Is there a gap in a qutrit chain with the moves 01 ↔ 02 ↔ 10 and 21 ↔ 22?

Each site of an infinite chain has the states |0⟩, |1⟩, |2⟩, and H = Σhᵢ, where hᵢ acts on 2 consecutive sites as P₁ + P₂ + P₃, with orthogonal projectors on
P₁: 2|01⟩ − |02⟩ − |10⟩
P₂: |21⟩ + 3|22⟩
P₃: the span of |11⟩, |12⟩, |20⟩
Bound Δ, the infimum of the positive spectrum over all finite defects and domain walls between zero-energy states.

All bounds are rounded outwards (lower ones down, upper ones up). The percentage width comes from the printed bounds, as does the percentage after “at least”, which is rounded down.

The moves conserve the count N(1) + N(2). Up to period 3, the repeating pattern on which no term acts is 0.

Upper bounds. H maps a finite defect in such patterns only to other shapes and positions of it, and any positive level among these is at least Δ (z is the Bloch phase per step, tried at ±1). A search of hundreds of defects for low levels gave this example:
- …000 1 000… and …000 2 000… form a closed class, which travels in steps of 1. On it 6H = [[5−2z−2z⁻¹,−2+z⁻¹], [−2+z,7]]. At z = 1 the lowest level is (4 − √10)/6 ≤ 0.139621.

On 3 sites, h₁+h₂ splits the strings on which it acts into connected classes:
001 002 010 020 100: [[4,−2,−2,0,0], [−2,1,1,0,0], [−2,1,5,−2,−2], [0,0,−2,7,1], [0,0,−2,1,1]]/6, characteristic polynomial x²(x − 1)(18x² − 36x + 13), eigenvalues 0 (×2), (6 − √10)/6, 1, (6 + √10)/6
011 012 021 022 101 102 110: [[50,0,−10,0,−10,0,0], [0,50,0,−10,0,−10,0], [−10,0,8,9,5,0,0], [0,−10,9,32,0,5,0], [−10,0,5,0,25,−10,−10], [0,−10,0,5,−10,10,5], [0,0,0,0,−10,5,35]]/30, characteristic polynomial (x − 1)(2160x⁶ − 12960x⁵ + 28500x⁴ − 27600x³ + 10989x² − 1338x + 49), eigenvalues 0.0725, 0.0984, 0.636, 1, …
111 (and 2 more with this spectrum): 2
121 122: [[11,3], [3,19]]/10, eigenvalues 1, 2
200: 1
201 202 210 220: [[50,−10,−10,0], [−10,35,5,0], [−10,5,8,9], [0,0,9,57]]/30, characteristic polynomial (x − 1)(x − 2)(4x² − 8x + 1), eigenvalues (2 − √3)/2, 1, (2 + √3)/2, 2
211 212 221 222: [[11,0,3,0], [0,11,0,3], [3,0,10,3], [0,3,3,18]]/10, characteristic polynomial (x − 1)(x − 2)(10x² − 20x + 9), eigenvalues (10 − √10)/10, 1, (10 + √10)/10, 2

Lower bounds. Let εₘ be the least nonzero level of m consecutive terms with open ends. Terms more than 1 apart commute, so their products are ≥ 0, and ‖h‖ ≤ 1. Squaring the block and adding its translates, as Knabe did, then gives Δ ≥ (mεₘ − 1)/(m − 1), which no length below makes positive. More flexibly, a semidefinite program makes Σᵢⱼhᵢhⱼ/(m − |i − j|) − γΣhᵢ/m + Y⊗1 − 1⊗Y ≥ 0 on the block, where Y acts on the excited states of m − 1 terms, within each class of strings that they connect. Over all translates Y cancels and only distant products are missing, so H² ≥ γH and Δ ≥ γ.
m | largest matrix | εₘ ≥ | in the class of | unknowns in Y | γ | seconds
2 | 7 | 0.0724 | 011 | 5 | fails (≈ −0.64) | 0.03
3 | 17 | 0.0159 | 0011 | 61 | 0.116 | 0.1
4 | 49 | 0.00362 | 00011 | 451 | 0.139620 | 0.3
5 | 129 | 0.000877 | 000011 | – | not run | 0.05

What mattered at m = 4. Each version of that inequality is limited by a worst block state (uncertified), whose products at distance 0, 1, … add up to about the best γ, in units of its energy. With Y = 0 it has 2, 11, 48, 39% of its energy on successive terms, whereas Y forces equal shares.
version | % of its energy in the leading parts of h | products by distance | γ
Y = 0 | P₁: 59, P₃: 33, P₂: 8 | 1.000, −1.329, 0.001, ≈0 | none
no products beyond distance 1 | P₁: 46, P₃: 44, P₂: 10 | 1.000, −1.101 | none
full | P₁: 82, P₃: 18 | 1.000, −0.860, ≈0, ≈0 | 0.139620

So 0.139620 ≤ Δ ≤ 0.139621, a width of under 0.001% of the upper bound. The level ε₅ ≤ 0.000878, with <1, 3, 11, 48, 38% of its energy on successive terms, lies at least 99% below Δ: the ends put it inside the bulk gap.